Two-sided bounds on the three lowest P° levels of charges −1/3, −2/3, +2 with masses 6, 1, ∞

Particles 1, 2 and 3 have charges −1/3, −2/3, +2 and masses 6, 1, ∞, and move in continuous space. With ħ = 1,
H = p₁²/12 + p₂²/2 − 2/(3r₁) − 4/(3r₂) + 2/(9r₁₂),
where r₁ and r₂ are measured from particle 3.
The P° sector has L = 1 and odd parity. Its continuum starts at E∞ = −4/3, the 1s energy of the pair (1, 3). Enclose its lowest levels E₁ ≤ E₂ ≤ E₃, relative to the binding energies Bₖ = E∞ − Eₖ.

Bounds and the final ranges are rounded outwards (lower ends down, upper ends up). Gaps, shortfalls and percentages in the text come from the printed numbers, unless stated otherwise.

Dropping the repulsion. Removing the positive term 2/(9r₁₂) lowers every level and leaves the hydrogenic energies −4/(3n₁²) − 8/(9n₂²), of which those with both particles above 1s lie in the continuum. So E₁ ≥ −1.5556 (1s2p), E₂ ≥ −1.4321 (1s3p), E₃ ≥ −1.3889 (1s4p) and E₄ ≥ −1.3689 (1s5p). Particle 1's orbital is named first. The radial functions begin 1s ∝ exp(−4r₁), 2p ∝ r₂ exp(−(2/3)r₂), 3p ∝ r₂(1 − (2/9)r₂) exp(−(4/9)r₂), 4p ∝ r₂(1 − (1/3)r₂ + (1/45)r₂²) exp(−(1/3)r₂) and 5p ∝ r₂(1 − 0.4r₂ + 0.0427r₂² − 0.00126r₂³) exp(−(4/15)r₂).

Bazley's projection. Part of the repulsion can be put back: summed over the lowest j of these states, Cauchy–Schwarz gives 1/r₁₂ ≥ Σ |m⟩(D⁻¹)ₘₙ⟨n| with Dₘₙ = ⟨m|r₁₂|n⟩. For 1s2p, 1s3p, 1s4p and 1s5p,
D ≈ [3.77, −1.32, −0.552, −0.333; −1.32, 9.38, −2.82, −1.15; −0.552, −2.82, 17.3, −4.78; −0.333, −1.15, −4.78, 27.4],
(2/9)D⁻¹ ≈ [0.0634, 0.0104, 0.00426, 0.00195; 0.0104, 0.0270, 0.00535, 0.00219; 0.00426, 0.00535, 0.0146, 0.00283; 0.00195, 0.00219, 0.00283, 0.00872],
whose diagonal keeps 86%, 82%, 79% and 74% of their mean repulsions 0.0740, 0.0329, 0.0185 and 0.0118. Adding such a matrix, unrounded, to the j energies and diagonalizing gives the bounds below, for some of the j tried. States left out keep their energies, and are named in brackets where they set a bound.
j | up to | E₁ ≥ | E₂ ≥ | E₃ ≥ | E₄ ≥
1 | 1s2p | −1.4967 | −1.4321 (1s3p) | −1.3889 (1s4p) | −1.3689 (1s5p)
2 | 1s3p | −1.4945 | −1.4064 | −1.3889 (1s4p) | −1.3689 (1s5p)
3 | 1s4p | −1.4939 | −1.4054 | −1.3743 | −1.3689 (1s5p)
4 | 1s5p | −1.4936 | −1.4051 | −1.3738 | −1.3593
5 | 1s6p | −1.4934 | −1.4049 | −1.3737 | −1.3592
14 | 1s15p | −1.4931 | −1.4046 | −1.3734 | −1.3590

Temple and Lehmann. Take the bound on E₄ as ρ = −1.359. No level lies between E₃ and ρ, so (H − E₃)(H + 1.359) ≥ 0. Any ψ with ⟨H⟩ < −1.359 and variance σ² then gives E₃ ≥ ⟨H⟩ − σ²/(−1.359 − ⟨H⟩). Temple's bound uses the third Rayleigh–Ritz function, and Lehmann's the function that maximizes the right-hand side, among
ψ = [w₂P(Ω) + w₁P(Ω − 2)] exp(−4r₁ − 0.28r₂) + [w₂P(Ω − 2) + w₁P(Ω − 3)] exp(−4r₁ − 1.1r₂) + [w₂P(Ω − 1) + w₁P(Ω − 2)] exp(−4.6r₁ − 4.6r₂),
where wⱼ = xⱼ + iyⱼ, and each P(n) is any polynomial of degree n in r₁, r₂, r₁₂ (absent for n < 0). For φ = w₂ exp(−4r₁ − 0.28r₂), with θᵢ the angle at particle i,
Hφ/φ ≈ −1.3725 − 0.773/r₂ + 2/(9r₁₂),
[H, r₁₂]φ/φ ≈ −13/(6r₁₂) + (2/3) cos θ₁ + 0.28 cos θ₂ + w₁/(w₂r₁₂),
so a factor 1 + (4/21)r₁₂ cancels φ's pole at r₁₂ = 0. The table gives the Ritz upper bound, that function's variance, the two lower bounds, and the gap from Lehmann to Ritz.
Ω | terms | Ritz | σ² | Temple | Lehmann | gap/B₃ | seconds
1 | 5 | −0.088 | 0.605 | – | – | – | 0.01
2 | 17 | −1.37191 | 3.74e-5 | −1.3749 | −1.3735 | 0.041 | 0.04
3 | 43 | −1.371929 | 1.13e-5 | −1.37281 | −1.37225 | 0.0083 | 0.08
4 | 89 | −1.371931 | 8.94e-7 | −1.372001 | −1.371952 | 5.4e-4 | 0.2
5 | 161 | −1.3719314 | 1.10e-7 | −1.3719400 | −1.3719336 | 5.7e-5 | 0.9
6 | 265 | −1.371931437 | 1.11e-8 | −1.37193230 | −1.37193171 | 7.1e-6 | 3
Up to Ω = 1 the Ritz value exceeds −1.359, so no lower bound is given. Interval arithmetic certifies −1.37193171 ≤ E₃ ≤ −1.371931437, and the upper bound gives the scale B₃ ≈ 0.03860.

A certificate of 10 terms:
ψ = (1 − 0.272r₂ + 0.0133r₂² + 0.000252r₂²r₁₂ − 0.000126r₂r₁₂²) w₂ exp(−4r₁ − 0.28r₂) + (0.0762r₁₂) w₂ exp(−4r₁ − 1.1r₂) + (−0.0447) w₁ exp(−4r₁ − 1.1r₂) + (0.087 + 0.685r₂r₁₂ − 0.0599r₁₂²) w₂ exp(−4.6r₁ − 4.6r₂)
has ⟨H⟩ ≈ −1.371913 and σ² ≈ 7.33e-6. Subtracting 7.33e-6/0.012913 gives E₃ ≥ −1.37249, which is 0.014 B₃ short of the upper bound. Refitting without each term in turn, with unrounded coefficients, multiplies the shortfall by 15, 10, 3.5, 1.3, 1.3, 2.1, 1.1, 1.3, 1.3, 1.0.

What mattered for E₃. With the space at Ω = 4 restricted in one way at a time, the unrounded bounds lie this far from the unrounded Ritz value at Ω = 6, in units of B₃:
restriction | terms | Ritz above | Lehmann below
full space | 89 | 3.3e-6 | 5.1e-4
without exp(−4r₁ − 1.1r₂) | 75 | 7.5e-5 | 0.0090
without exp(−4.6r₁ − 4.6r₂) | 59 | 4.3e-6 | 0.0011
no r₁₂ in P | 46 | 9.1e-5 | 0.021
even powers of r₁₂ in P | 59 | 2.4e-5 | 0.013
P linear in r₁₂ | 72 | 4.1e-6 | 0.0013
P quadratic in r₁₂ | 84 | 3.3e-6 | 5.5e-4
only the factor w₂ | 65 | 1.5e-4 | 0.0073
exact cusps for each factor and exponential | 51 | 4.8e-4 | 0.022

Level 2. The lower bound on E₃, rounded down, now serves as ρ = −1.372, with
ψ = [w₂P(Ω) + w₁P(Ω − 2)] exp(−4r₁ − 0.48r₂) + [w₂P(Ω − 1) + w₁P(Ω − 2)] exp(−4.6r₁ − 4.6r₂). Its first term has Hφ/φ ≈ −1.4485 − 0.373/r₂ + 2/(9r₁₂).
Ω | terms | Ritz | σ² | Temple | Lehmann | gap/B₂ | seconds
1 | 5 | −1.390 | 0.00386 | −1.61 | −1.489 | 1.4 | 0.01
2 | 16 | −1.4010 | 7.42e-4 | −1.427 | −1.4046 | 0.052 | 0.04
3 | 38 | −1.40189 | 1.79e-4 | −1.4079 | −1.40241 | 0.0076 | 0.07
4 | 75 | −1.40195 | 3.22e-5 | −1.4031 | −1.40208 | 0.0019 | 0.2
5 | 131 | −1.401960 | 7.69e-6 | −1.40222 | −1.401987 | 3.9e-4 | 0.8
6 | 210 | −1.4019605 | 1.26e-6 | −1.402003 | −1.4019650 | 6.6e-5 | 2
At Ω = 2, by the unrounded values, Lehmann gives up about 4.3e-4 in ⟨H⟩ to cut σ² from 7.42e-4 to 1.12e-4. So −1.4019650 ≤ E₂ ≤ −1.4019605, and the upper bound gives the scale B₂ ≈ 0.06863.

A certificate of 9 terms:
ψ = (1 − 0.14r₂ + 0.044r₁₂ + 0.000023r₁r₁₂ − 0.0063r₁₂² − 0.0023r₂³ + 0.00026r₁₂³) w₂ exp(−4r₁ − 0.48r₂) + (−0.88r₂² + 0.72r₂r₁₂) w₂ exp(−4.6r₁ − 4.6r₂)
has ⟨H⟩ ≈ −1.401865 and σ² ≈ 3.04e-5. Subtracting 3.04e-5/0.029865 gives E₂ ≥ −1.40289, which is 0.014 B₂ short of the upper bound. Refitted without each term in turn, the shortfall grows by factors of 30, 6.8, 1.7, 1.0, 1.5, 50, 1.3, 1.2, 1.2.

Uncertified moments of three trial functions for E₂, where a cusp is the mean logarithmic slope of ψ at contact:
function | Ritz, Ω = 2 | Lehmann, Ω = 2 | Ritz, Ω = 6
⟨r₁⟩ | 0.3751 | 0.3751 | 0.3750
⟨r₂⟩ | 10.26 | 9.852 | 11.24
⟨r₁₂⟩ | 10.27 | 9.862 | 11.25
⟨1/r₁₂⟩ | 0.1338 | 0.1446 | 0.1233
cusp in r₁ (Kato's value: −4) | −4.000 | −4.000 | −4.000

Level 1. The lower bound on E₂, rounded down, now serves as ρ = −1.402, with
ψ = [w₂P(Ω) + w₁P(Ω − 2)] exp(−4r₁ − 0.94r₂) + [w₂P(Ω − 1) + w₁P(Ω − 2)] exp(−4.6r₁ − 4.6r₂). Its first term has Hφ/φ ≈ −1.7751 + 0.547/r₂ + 2/(9r₁₂).
Ω | terms | Ritz | σ² | Temple | Lehmann | gap/B₁ | seconds
0 | 1 | −1.414 | 0.0435 | −5.1 | −5.1 | 24 | 0.01
1 | 5 | −1.477 | 0.0138 | −1.67 | −1.514 | 0.24 | 0.01
2 | 16 | −1.4863 | 0.00404 | −1.535 | −1.4896 | 0.021 | 0.03
3 | 38 | −1.48760 | 7.10e-4 | −1.4959 | −1.48793 | 0.0021 | 0.07
4 | 75 | −1.487755 | 9.53e-5 | −1.4889 | −1.487784 | 1.9e-4 | 0.2
5 | 131 | −1.4877701 | 9.80e-6 | −1.48789 | −1.4877725 | 1.6e-5 | 0.5
6 | 210 | −1.48777133 | 8.71e-7 | −1.487782 | −1.48777154 | 1.4e-6 | 2
At Ω = 2, by the unrounded values, Lehmann gives up about 0.0015 in ⟨H⟩ to cut σ² from 0.00404 to 3.93e-4. So −1.48777154 ≤ E₁ ≤ −1.48777133, and the upper bound gives the scale B₁ ≈ 0.1544.

A certificate of 8 terms:
ψ = (1 + 0.6r₂ − 0.11r₁r₂ + 0.11r₁r₁₂ + 0.027r₂³) w₂ exp(−4r₁ − 0.94r₂) + (−0.054) w₁ exp(−4r₁ − 0.94r₂) + (0.18 + 0.95r₂r₁₂) w₂ exp(−4.6r₁ − 4.6r₂)
has ⟨H⟩ ≈ −1.487132 and σ² ≈ 1.08e-4. Subtracting 1.08e-4/0.085132 gives E₁ ≥ −1.48841, which is 0.0041 B₁ short of the upper bound. Refitted without each term in turn, the shortfall grows by factors of 58, 40, 2.2, 2.2, 30, 1.3, 1.9, 1.5.

Where the slack in E₁ is. By quadrature, each range of the larger distance holds these shares of the Ritz function's probability and variance:
max(r₁, r₂) | probability at Ω = 4 | σ² at Ω = 2 | σ² at Ω = 4
below 0.1 | < 0.1% | 2.8% | 7.4%
0.1 to 0.8 | 0.2% | 75.4% | 76.7%
0.8 to 5 | 65.1% | 18.2% | 12.2%
5 to 10 | 33.4% | 3.0% | 2.1%
above 10 | 1.3% | 0.6% | 1.6%

Bazley's slack. At j = 14, with an eigenvector of about 0.992 1s2p − 0.12 1s3p − 0.035 1s4p − 0.017 1s5p + …, the bound E₁ ≥ −1.4931 falls short of the best upper bound by 0.035 B₁. By the unrounded bounds, adding the single state 2s2p recovers 0.035% of the shortfall, 2p2s 0.52%, 2s3p 0.0014%, 2p3s 0.0096%, 2p3d 0.29% and 3s2p 0.0039%. These gains needn't add, and these states together recover 0.89%.

What follows. Far out, particle 2 feels −10/(9r), so B = 0.617283950…/ν² defines an effective quantum number ν. The last 3 columns show how far each lower bound falls short of the best upper one, divided by that level's scale.
k | Bₖ | ν | no repulsion | Bazley | Lehmann
1 | 0.15443799 to 0.15443821 | 1.99924 to 1.99925 | 0.44 | 0.035 | 1.4e-6
2 | 0.0686271 to 0.0686317 | 2.9990 to 2.9992 | 0.44 | 0.038 | 6.6e-5
3 | 0.038598103 to 0.038598377 | 3.99906 to 3.99908 | 0.44 | 0.038 | 7.1e-6